Anticommuting sets for the Majorana–Hubbard model on a graph of six sites and seven bonds

The γᵢ are Hermitian, with γᵢγⱼ + γⱼγᵢ = 2δᵢⱼ, and act on 8 states, of both fermion parities. A string is a Hermitian product such as iγ₁γ₂, and squares to 1. Enclose the lowest eigenvalue E₀ of
  (a) H = −iγ₁γ₂ − iγ₁γ₃ − iγ₂γ₄ + 3iγ₃γ₄ + iγ₃γ₅ − iγ₄γ₅ + 3iγ₄γ₆ + γ₁γ₂γ₃γ₄
  (b) H = iγ₁γ₂ + iγ₁γ₃ + iγ₂γ₄ + iγ₃γ₄ + iγ₃γ₅ + iγ₄γ₅ + iγ₄γ₆ + 3γ₁γ₂γ₃γ₄

Bounds are rounded outwards (lower ones down, upper ones up). Percentages come from the rounded numbers as printed.

(a) Giving each term its own lowest eigenvalue, E₀ ≥ −12. These terms anticommute:
  iγ₁γ₂ with iγ₁γ₃, iγ₂γ₄
  iγ₁γ₃ with iγ₃γ₄, iγ₃γ₅
  iγ₂γ₄ with iγ₃γ₄, iγ₄γ₅, iγ₄γ₆
  iγ₃γ₄ with iγ₃γ₅, iγ₄γ₅, iγ₄γ₆
  iγ₃γ₅ with iγ₄γ₅, γ₁γ₂γ₃γ₄
  iγ₄γ₅ with iγ₄γ₆, γ₁γ₂γ₃γ₄
  iγ₄γ₆ with γ₁γ₂γ₃γ₄
A sum Σ aP of mutually anticommuting strings squares to Σ a², so it is at least −√(Σ a²). Splitting the terms into such groups,
  −iγ₁γ₂ − iγ₁γ₃ ≥ −√(1 + 1) = −√2
  −iγ₂γ₄ + 3iγ₃γ₄ − iγ₄γ₅ + 3iγ₄γ₆ ≥ −√(1 + 9 + 1 + 9) = −2√5
  γ₁γ₂γ₃γ₄ + iγ₃γ₅ ≥ −√(1 + 1) = −√2
and E₀ ≥ −2√2 − 2√5 ≥ −7.3006.

Putting a = ⟨P⟩ gives Σ⟨P⟩² ≤ 1 on any such set. These inequalities can be added with weights, even where the sets overlap. The weighted sets
  2 × {iγ₁γ₂, iγ₁γ₃}
  3 × {iγ₁γ₃, iγ₃γ₄, iγ₃γ₅}
  6 × {iγ₂γ₄, iγ₃γ₄, iγ₄γ₅, iγ₄γ₆}
  3 × {iγ₄γ₅, iγ₄γ₆, γ₁γ₂γ₃γ₄}
add up to 2⟨iγ₁γ₂⟩² + 5⟨iγ₁γ₃⟩² + 6⟨iγ₂γ₄⟩² + 9⟨iγ₃γ₄⟩² + 3⟨iγ₃γ₅⟩² + 9⟨iγ₄γ₅⟩² + 9⟨iγ₄γ₆⟩² + 3⟨γ₁γ₂γ₃γ₄⟩² ≤ 14. By Cauchy–Schwarz, with each squared coupling divided by its coefficient in that sum,
  ⟨H⟩² ≤ 14·(1/2 + 1/5 + 1/6 + 9/9 + 1/3 + 1/9 + 9/9 + 1/3) = 2296/45,
so E₀ ≥ −7.1430.

For an upper bound, start from the state with iγ₁γ₂ = 1, iγ₃γ₅ = iγ₄γ₆ = −1. With c = cos θ and s = sin θ, U = exp(iθG/2) has U†PU = cP + i·sPG if P anticommutes with G. Apply U in turn for
  G = iγ₄γ₅, c₁ = 15/17, s₁ = −8/17
  G = iγ₂γ₃, c₂ = 12/13, s₂ = 5/13
  G = iγ₅γ₆, c₃ = 24/25, s₃ = 7/25
Only products of the fixed strings have nonzero means in the starting state, so ⟨iγ₁γ₂⟩ = c₂ = 12/13, ⟨iγ₁γ₃⟩ = s₂ = 5/13, ⟨iγ₂γ₄⟩ = −s₁s₂ = 40/221, ⟨iγ₃γ₄⟩ = s₁c₂ = −96/221, ⟨iγ₃γ₅⟩ = −c₁c₂c₃ = −864/1105, ⟨iγ₄γ₅⟩ = c₁s₃ = 21/85, ⟨iγ₄γ₆⟩ = −c₁c₃ = −72/85, ⟨γ₁γ₂γ₃γ₄⟩ = −s₁ = 8/17. This gives ⟨H⟩ = −12/13 − 5/13 − 40/221 + 3·(−96/221) − 864/1105 − 21/85 + 3·(−72/85) + 8/17 = −1302/221 ≤ −5.8914.

Hence −7.1430 ≤ E₀ ≤ −5.8914, a gap of 21% of the trial energy's depth below the spectrum's mean (at 0). Numerically (uncertified) E₀ ≈ −5.8998, so the lower bound has over 99% of the slack. In the numerical ground state the sets have Σ⟨P⟩² ≈ 0.99, 0.97, 1.00, 1.00. Equality in the bound would need, among other things, ⟨γ₁γ₂γ₃γ₄⟩ ≈ −0.65, ⟨iγ₃γ₄⟩ ≈ −0.65 and ⟨iγ₂γ₄⟩ ≈ 0.33, where that state has 0.46, −0.44 and 0.17.

(b) Term by term, E₀ ≥ −10. Grouping the terms,
  iγ₁γ₂ + iγ₁γ₃ ≥ −√(1 + 1) = −√2
  iγ₂γ₄ + iγ₃γ₄ + iγ₄γ₆ ≥ −√(1 + 1 + 1) = −√3
  3γ₁γ₂γ₃γ₄ + iγ₃γ₅ + iγ₄γ₅ ≥ −√(9 + 1 + 1) = −√11
and E₀ ≥ −√2 − √3 − √11 ≥ −6.4629.

The weighted sets
  3 × {iγ₁γ₂, iγ₁γ₃}
  5 × {iγ₃γ₅, iγ₄γ₅, γ₁γ₂γ₃γ₄}
  3 × {iγ₂γ₄, iγ₃γ₄, iγ₄γ₅, iγ₄γ₆}
  2 × {iγ₄γ₅, iγ₄γ₆, γ₁γ₂γ₃γ₄}
add up to 3⟨iγ₁γ₂⟩² + 3⟨iγ₁γ₃⟩² + 3⟨iγ₂γ₄⟩² + 3⟨iγ₃γ₄⟩² + 5⟨iγ₃γ₅⟩² + 10⟨iγ₄γ₅⟩² + 5⟨iγ₄γ₆⟩² + 7⟨γ₁γ₂γ₃γ₄⟩² ≤ 13. By Cauchy–Schwarz,
  ⟨H⟩² ≤ 13·(1/3 + 1/3 + 1/3 + 1/3 + 1/5 + 1/10 + 1/5 + 9/7) = 1703/42,
so E₀ ≥ −6.3678.

For an upper bound, start from the state with iγ₁γ₂ = iγ₃γ₅ = iγ₄γ₆ = −1. Apply U in turn for
  G = iγ₃γ₆, c₁ = 3/5, s₁ = 4/5
  G = iγ₃γ₄, c₂ = 15/17, s₂ = 8/17
Then ⟨iγ₁γ₂⟩ = −1, ⟨iγ₁γ₃⟩ = ⟨iγ₂γ₄⟩ = 0, ⟨iγ₃γ₄⟩ = ⟨γ₁γ₂γ₃γ₄⟩ = −s₁ = −4/5, ⟨iγ₃γ₅⟩ = ⟨iγ₄γ₆⟩ = −c₁c₂ = −9/17, ⟨iγ₄γ₅⟩ = −c₁s₂ = −24/85. This gives ⟨H⟩ = −1 − 4/5 − 9/17 − 24/85 − 9/17 + 3·(−4/5) = −471/85 ≤ −5.5411.

Hence −6.3678 ≤ E₀ ≤ −5.5411, a gap of 15% of the trial energy's depth below the spectrum's mean (at 0). Numerically E₀ ≈ −5.6144, so the lower bound has 91% of the slack. In the ground state the sets have Σ⟨P⟩² ≈ 0.99, 0.99, 1.00, 0.99. Equality in the bound would need, among other things, ⟨iγ₂γ₄⟩ ≈ −0.68, ⟨iγ₁γ₃⟩ ≈ −0.68 and ⟨γ₁γ₂γ₃γ₄⟩ ≈ −0.87, where that state has −0.02, −0.05 and −0.85.